Bosons with density-assisted hopping on the chain at filling 1

Each site of the infinite chain holds any number of bosons, n = b†b. A site has 2 neighbours.
H = −Σ_⟨ij⟩ K_ij + Σ u_i, with K_ij = b_i†b_j + (2/3)b_i†(n_i + n_j)b_j + h.c. and u = 6n(n − 1).
Bound e, the lowest energy per site at mean density ⟨n⟩ = 1.

Bounds and percentage ranges are rounded outwards (lower ends down, upper ends up), and the tail's coefficients down. Gaps and other percentages come from the printed numbers.

Anderson's bound writes H as a sum of overlapping cluster Hamiltonians h, each at least its lowest level. Single bonds need no chemical potential here. Each h conserves N = Σ n, so small N can be diagonalized (levels at or near the minimum are rounded down, to certified floors). For the tail of large N, h is bounded by a sum of one-site floors, since K_ij ≤ κ_i + κ_j with κ = (1/3)n + (4/3)n².
A bond has h = −K₁₂ + ½(u₁ + u₂). On |1, 1⟩, |2, 0⟩ (symmetrized) it is [0, −10/3; −10/3, 6]. For N = 0…3 the lowest levels are 0, −1, −1.4846, 0.405. For whole n the floor is (5/3)n² − (10/3)n ≥ 2n − 4 on each end, so h ≥ 2N − 8, which is at least 0 from N = 4 on. So e ≥ −1.4846 ≥ −1.485.

For the star of bonds around a site, let h be 0.65u − 1.46n at the centre, plus the mean of 0.35u + 0.66n − K over its 2 neighbours. For N = 0…6 the lowest levels are 0, −1.706, −2.011, −2.0146, −1.299, −0.093, 1.61. For whole n the floor is (77/30)n² − (427/75)n ≥ n − 619/150 on the centre and (23/60)n² − (133/150)n ≥ n − 2.24 on each of 2 tips, so h ≥ N − 8.6067, which is at least −1.6067 from N = 7 on. The stars add up to H with u replaced by u − 0.8n, so e ≥ 0.8 − 2.0146 ≥ −1.215.

Trial states bound e from above. The best Gutzwiller product of one-site states that was found has probabilities P(0), P(1), … ≈ 0.148, 0.712, 0.133, 0.007, <0.001, … with |⟨b⟩| = 0.82. From its unrounded amplitudes, on-site energy 1.871 and hopping −2.527 give e ≤ −0.656. Products of clusters of 2 sites, holding 1/2 of the bonds, give −0.748. A pair gas starts from n = 1 everywhere, with energy 0. Exciting a bond to (|2, 0⟩ + |0, 2⟩)/√2 costs Δ = 12, with matrix element τ = 10/3. Let ψ be the square root of a distribution that excites disjoint bonds with weight y² each, y = 0.23. As ψ ≥ 0 and no off-diagonal element of H is positive, other hops can be dropped, and a bond that is excited with probability w adds at most w(Δ − 2τ/y). The monomer–dimer recursion gives w ≥ 0.04575. With 1 bond per site that adds at most −0.777, so e ≤ −0.777. Matrix-product states of bond dimension 2, 4, 8 and 12 give −0.852, −0.980, −0.989 and −0.989.

In the table, a cluster's bonds first have equal weights within a class, each with its share of its ends. Then each u, n and bond gets its own weight. The chemical potential is optimized for every entry. Sectors up to the listed N are certified one by one, on symmetric states, which hold the lowest level by Perron–Frobenius. An asterisk means that the tail's floor is reached, so a higher N could do better. Gaps from the reweighted bounds to −0.989 are relative to T = 2.11, the size of the hopping energy in the matrix-product state.
clusters | sites | N ≤ | states in the largest sector | e ≥ (equal) | e ≥ (reweighted) | gap | seconds
bonds | 2 | 24 | 13 | −1.485 | −1.485 | 24% | 0.1
stars | 3 | 7 | 20 | −1.242 | −1.215 | 11% | 0.1
4 consecutive sites | 4 | 13 | 280 | −1.157 | −1.112 | 5.8% | 1
5 consecutive sites | 5 | 16 | 2445 | −1.115 | −1.064* | 3.6% | 3
6 consecutive sites | 6 | 25 | 71253 | −1.090 | −1.039* | 2.4% | 76
7 consecutive sites | 7 | 21 | 148148 | −1.073 | −1.025* | 1.7% | 190
8 consecutive sites | 8 | 15 | 85272 | −1.065* | −1.030* | 1.9% | 29

For the 7 consecutive sites, leaving the weights of n, of u or of the bonds unoptimized gives −1.044, −1.070 or −1.062. With all weights free, also making equivalent sites agree on every P(n) up to n = 4 gives −1.023. Thus −1.023 ≤ e ≤ −0.989, and the Gutzwiller bound is too high by 15% to 18% of T.

With the hopping scaled by s, using reweighted 5 consecutive sites:
s | e ≥ | Gutzwiller e ≤ | its largest |⟨b⟩|
1/4 | −0.059 (limited by the tail) | 0.000 | 0
1/2 | −0.242 (limited by the tail) | 0.000 | 0
3/4 | −0.571 | −0.140 | 0.63
5/4 | −1.705 | −1.365 | 0.89
As e is concave in s, the true hopping energy at s = 1 is at least (−1.705 + 0.989)/0.25 = −2.864 and at most (−0.989 + 0.571)/0.25 = −1.672.